The best order of 9 unequal ions in a linear harmonic trap

9 classical particles move on the x axis: 4 of kind A (charge q = 1, trap energy 0.5x²), 3 of kind B (charge q = 2, trap energy 2x²) and 2 of kind C (charge q = 4, trap energy 0.5x²). A pair at distance r adds qq′/r. Find the order in the ground state, and enclose its energy E₀.

Bounds, including the cost of other orders, are rounded outwards (lower ones down, upper ones up), and the closest rival's energy down and its slack up. Percentages come from the printed bounds.

Clusters first. Write each trap energy as kx²/2. The k total 18, so Lagrange's identity bounds the trap energy below by Σ_pairs kk′r²/36, and each pair can be minimized alone.
pair | number | energy | best r | minimum
AA | 6 | (1/36)r² + 1/r | 2.621 | 0.5724
AB | 12 | (1/9)r² + 2/r | 2.08 | 1.4422
AC | 8 | (1/36)r² + 4/r | 4.16 | 1.4422
BB | 3 | (4/9)r² + 4/r | 1.651 | 3.6342
BC | 6 | (1/9)r² + 8/r | 3.302 | 3.6342
CC | 1 | (1/36)r² + 16/r | 6.604 | 3.6342
So E₀ ≥ 68.62. The sum of a triple's three such pair energies has the minimum (certified as below) AAA 1.916 (×4), ABA 3.572 (×18), AAC 3.659 (×12), ABB 6.913 (×12), ABC 6.596 (×24), CAC 6.604 (×4), BBB 12.164 (×1), BBC 11.304 (×6), CBC 10.903 (×3). Each pair lies in 7 triples, and dividing the total by 7 gives E₀ ≥ 70.89. The 126 clusters of 4, divided by 21, give 73.72. The 126 clusters of 5, divided by 35, give 76.13.

In a fixed order each pair energy is convex in x′ − x, so it lies above its tangent at trial positions, a constant force qq′/r². The particles then decouple. With G the net force on one from the others, minimizing kx²/2 − Gx gives E ≥ E_trial − Σ (kx − G)²/(2k) for that whole order. Take CAABBBAAC at −4.07, −2.35, −1.65, −0.84, 0, 0.84, 1.65, 2.35, 4.07. For each later particle, a row gives the distance, the pair energy and the force on that particle.
C₁ | 1.72, 2.32558, 1.352 | 2.42, 1.65289, 0.683 | 3.23, 2.47678, 0.767 | 4.07, 1.9656, 0.483 | 4.91, 1.62933, 0.332 | 5.72, 0.6993, 0.122 | 6.42, 0.62305, 0.097 | 8.14, 1.9656, 0.241
A₂ | 0.7, 1.42857, 2.041 | 1.51, 1.3245, 0.877 | 2.35, 0.85106, 0.362 | 3.19, 0.62696, 0.197 | 4, 0.25, 0.063 | 4.7, 0.21277, 0.045 | 6.42, 0.62305, 0.097
A₃ | 0.81, 2.46914, 3.048 | 1.65, 1.21212, 0.735 | 2.49, 0.80321, 0.323 | 3.3, 0.30303, 0.092 | 4, 0.25, 0.063 | 5.72, 0.6993, 0.122
B₄ | 0.84, 4.7619, 5.669 | 1.68, 2.38095, 1.417 | 2.49, 0.80321, 0.323 | 3.19, 0.62696, 0.197 | 4.91, 1.62933, 0.332
B₅ | 0.84, 4.7619, 5.669 | 1.65, 1.21212, 0.735 | 2.35, 0.85106, 0.362 | 4.07, 1.9656, 0.483
B₆ | 0.81, 2.46914, 3.048 | 1.51, 1.3245, 0.877 | 3.23, 2.47678, 0.767
A₇ | 0.7, 1.42857, 2.041 | 2.42, 1.65289, 0.683
A₈ | 1.72, 2.32558, 1.352
particle | G | kx | slack
C₁ | −4.077 | −4.07 | 2.5×10⁻⁵
A₂ | −2.33 | −2.35 | 0.00020
A₃ | −1.659 | −1.65 | 4.1×10⁻⁵
B₄ | −3.246 | −3.36 | 0.0016
B₅ | 0 | 0 | 0
B₆ | 3.246 | 3.36 | 0.0016
A₇ | 1.659 | 1.65 | 4.1×10⁻⁵
A₈ | 2.33 | 2.35 | 0.00020
C₉ | 4.077 | 4.07 | 2.5×10⁻⁵
The rows' pair energies sum to 13.33813 + 5.31691 + 5.7368 + 10.20235 + 8.79068 + 6.27042 + 3.08146 + 2.32558, and the trap adds 27.63230. The minimum for CAABBBAAC is therefore in [82.6908, 82.6947].

trial for CAABBBAAC | lower | upper | gap/E₀
equal spacing 1 from −4, matched to the equilibrium | 49 | 87 | 46%
equilibrium rounded to 0.1 | 82.45 | 82.75 | 0.36%
equilibrium rounded to 0.01 | 82.6908 | 82.6947 | 0.0047%
equilibrium rounded to 0.001 | 82.694011 | 82.694080 | 8.3×10⁻⁵%
Measured from the final upper bound, the cluster bounds leave 17%, 14%, 11% and 7.9%.

The closest rival, CAAABBBAC, taken at −4.2, −2.51, −1.84, −1.25, −0.52, 0.3, 1.16, 2.12, 3.92, has the unbalanced forces 0.015, 0.003, −0.078, 0.045, 0.018, 0.044, −0.041, 0.005, −0.009, so it can't go below its energy less its slack, 83.308 − 0.005 = 83.303. Certifying all 636 orders (up to reflection) at their equilibria, in interval arithmetic, took 1.6 s. The table has the lowest 14 and the highest two.
rank | order | spacings | E, at least
1 | CAABBBAAC | 1.72, 0.70, 0.81, 0.84, 0.84, 0.81, 0.70, 1.72 | 82.694072
2 | CAAABBBAC | 1.69, 0.67, 0.59, 0.73, 0.82, 0.86, 0.96, 1.80 | 83.308
3 | CAABBABAC | 1.72, 0.70, 0.81, 0.82, 0.66, 0.66, 0.94, 1.78 | 83.94
4 | CAABABBAC | 1.71, 0.69, 0.80, 0.65, 0.65, 0.84, 0.96, 1.79 | 84.10
5 | CAAABBABC | 1.68, 0.67, 0.59, 0.73, 0.81, 0.68, 0.68, 2.20 | 85.16
6 | CAAAABBBC | 1.66, 0.65, 0.57, 0.54, 0.68, 0.81, 0.89, 2.24 | 85.22
7 | CABABABAC | 1.78, 0.94, 0.65, 0.65, 0.65, 0.65, 0.94, 1.78 | 85.24
8 | CABAABBAC | 1.77, 0.93, 0.63, 0.50, 0.63, 0.84, 0.95, 1.79 | 85.48
9 | CAAABABBC | 1.68, 0.66, 0.59, 0.72, 0.64, 0.64, 0.87, 2.23 | 85.64
10 | CAABBAABC | 1.72, 0.69, 0.80, 0.81, 0.64, 0.51, 0.65, 2.18 | 85.92
11 | CAABABABC | 1.71, 0.69, 0.79, 0.64, 0.64, 0.67, 0.67, 2.19 | 86.00
12 | CAABAABBC | 1.70, 0.68, 0.78, 0.62, 0.49, 0.62, 0.86, 2.22 | 86.56
13 | CABABAABC | 1.77, 0.93, 0.65, 0.65, 0.64, 0.50, 0.65, 2.17 | 87.25
14 | CABAABABC | 1.77, 0.92, 0.63, 0.49, 0.62, 0.67, 0.67, 2.19 | 87.41
635 | BAAAACCBB | 0.57, 0.44, 0.43, 0.44, 0.75, 1.20, 0.87, 0.81 | 130.64
636 | BAAACCABB | 0.57, 0.44, 0.44, 0.74, 1.20, 0.75, 0.56, 0.81 | 130.73
The first equilibrium's energy is at most 82.694073. So 82.694072 ≤ E₀ ≤ 82.694073, and the ground state is CAABBBAAC. Any inequivalent order costs at least 0.61 more, about 0.74% of E₀.